Bounds on the charge gap of benzocyclobutadiene in the Pariser–Parr–Pople model

The molecule is C₈H₆, with the SMILES C1=Cc2ccccc21. Its eight carbons, numbered in that order, have one π orbital each, and the nine bonds are 1–2–…–8, 1–8 and 3–8. The Hamiltonian is H = −t Σ hᵢⱼ + U Σ nᵢ↑nᵢ↓ + Σ Vᵢⱼ(nᵢ − 1)(nⱼ − 1), where hᵢⱼ = Σσ (c†ᵢσ cⱼσ + h.c.) hops along a bond. Here t = 2.4 eV and U = 11.13 eV. The geometry is idealized as flat, with bonds of 1.4 Å and regular rings. The last sum has each pair of atoms once. At r Å apart, Vᵢⱼ is the Mataga–Nishimoto form U/(1 + Ur/14.4) rounded to 0.01 eV, which at the shortest distances gives 5.35 eV at 1.40 Å, 4.40 eV at 1.98 Å and 3.87 eV at 2.425 Å.

E(N) is the lowest energy of this finite lattice model with N π electrons and any spin. We bound Δ = E(9) + E(7) − 2E(8), the model's ionization energy less its electron affinity.

Bounds are rounded outwards (lower ones down, upper ones up). Differences and percentages come from the printed numbers.

The Hückel levels are ±5.6536, ±3.5454, ±2.6287 and ±0.6297 eV, so eight free electrons close a shell below a gap of 1.2594 eV. Atom by atom, the frontier orbitals are (0.48, 0.48, −0.36, −0.22, 0.30, 0.30, −0.22, −0.36) at −0.6297 eV and (0.48, −0.48, −0.36, 0.22, 0.30, −0.30, −0.22, 0.36) at 0.6297 eV. The interaction alone is least for occupations such as 11111110, 11111111 and 21111111, with 7, 8 and 9 electrons. The graph is bipartite, so particle–hole symmetry gives E(9) = E(7) + 11.13 eV.

energy | N = 7 | N = 8 | N = 9 | second difference
free electrons | −24.2851 | −24.9148 | −24.2851 | 1.2594
least interaction energy | 0 | 0 | 11.13 | 11.13
best determinant found (upper bounds) | −15.640 | −13.772 | −4.510 | 7.394
Lanczos vector (upper bounds) | −17.326 | −15.376 | −6.196 | 7.230

The Lanczos vectors have spins 1/2, 0 and 1/2. To prove Δ > 0, lower bounds on E(7) and E(9) must add up to more than 2×(−15.376) = −30.752 eV. For each N we minimize ⟨H⟩ over moments for which ⟨A†B⟩ is a positive semidefinite matrix and ⟨A†(Σnᵢ − N)⟩ = 0, averaging over the symmetry (1↔2, 3↔8, 4↔7, 5↔6), and verify the dual solution in interval arithmetic. For N = 7 and 9 every multiplet has a member with total Sᶻ = ½, so that is fixed too. Rung 0 draws A and B from 1, cᵢσ, nᵢ, nᵢ↑nᵢ↓, cᵢ↑cᵢ↓ and the spins Sᵢ, and each later rung adds a family, all together with adjoints, spin-rotated images and i ↔ j.

rung | added | most moments | seconds | E(7) ≥ | E(8) ≥ | E(9) ≥ | Δ ≥ | Δ ≤
0 | – | 208 | 0.4 | −25.279 | −24.915 | −14.149 | −8.676 | 26.308
1 | nᵢ↓cᵢ↑ on the 8 atoms | 296 | 0.5 | −20.488 | −18.149 | −9.358 | 0.906 | 12.776
2 | c†c and cc on all 28 pairs (the D, Q and G conditions) | 1796 | 45 | −17.818 | −15.798 | −6.688 | 6.246 | 8.074
3 | Sᶻᵢcⱼ↑ + S⁻ᵢcⱼ↓ on the 9 bonds | 2042 | 52 | −17.805 | −15.737 | −6.675 | 6.272 | 7.952
4 | nᵢcⱼ↑ on the 9 bonds | 2512 | 58 | −17.773 | −15.679 | −6.643 | 6.336 | 7.836
5 | c†ⱼ↓cᵢ↑cᵢ↓ on the 9 bonds | 3160 | 84 | −17.706 | −15.639 | −6.576 | 6.470 | 7.756
6 | Sᶻᵢcₖ↑ + S⁻ᵢcₖ↓ on the 10 pairs i, k two bonds apart | 4122 | 131 | −17.644 | −15.598 | −6.514 | 6.594 | 7.674

Rung 1 is the first to prove Δ > 0. By the last, eight electrons are favoured over both 7 and 9 for every chemical potential between −15.376 + 17.644 = 2.268 and −6.514 + 15.376 = 8.862 eV. From rung 2 on, the interaction provably widens the free gap of 1.2594 eV. The last brackets on the three energies are 0.318, 0.222 and 0.318 eV wide, which makes that on Δ 1.080 eV wide, or 15% of the trial states' |Δ|.

Rung 4 gives these bounds when it is told less about the sector.

rung 4 with | E(7) ≥ | E(8) ≥ | E(9) ≥ | Δ ≥ | Δ ≤
no condition on Sᶻ | −17.964 | −15.679 | −6.834 | 5.954 | 7.836
only ⟨Σnᵢ⟩ = N | −17.966 | −15.679 | −6.836 | 5.950 | 7.836

These are some of the last rung's uncertified moments, with the symmetry-averaged trial states' in brackets.

moment | N = 7 | N = 8 | N = 9
⟨n₁⟩ | 0.818 (0.810) | 1.000 (1.000) | 1.182 (1.190)
⟨n₃⟩ | 0.915 (0.918) | 1.000 (1.000) | 1.085 (1.082)
⟨n₄⟩ | 0.895 (0.900) | 1.000 (1.000) | 1.105 (1.100)
⟨n₅⟩ | 0.872 (0.872) | 1.000 (1.000) | 1.128 (1.128)
Σ⟨nᵢ↑nᵢ↓⟩ | 0.856 (0.947) | 1.139 (1.187) | 1.857 (1.947)

For the plain Hubbard model on the same graph, in units of t, rung 4 gives:

model | E(7) | E(8) | E(9) | Δ ≥ | trial Δ | Δ ≤
Hubbard, U = 1t | [−8.757, −8.736] | [−8.571, −8.550] | [−7.757, −7.736] | 0.586 | 0.628 | 0.670
Hubbard, U = 2t | [−7.677, −7.588] | [−7.122, −7.047] | [−5.677, −5.588] | 0.740 | 0.918 | 1.068
Hubbard, U = 4t | [−6.267, −5.941] | [−5.105, −4.920] | [−2.267, −1.941] | 1.306 | 1.958 | 2.328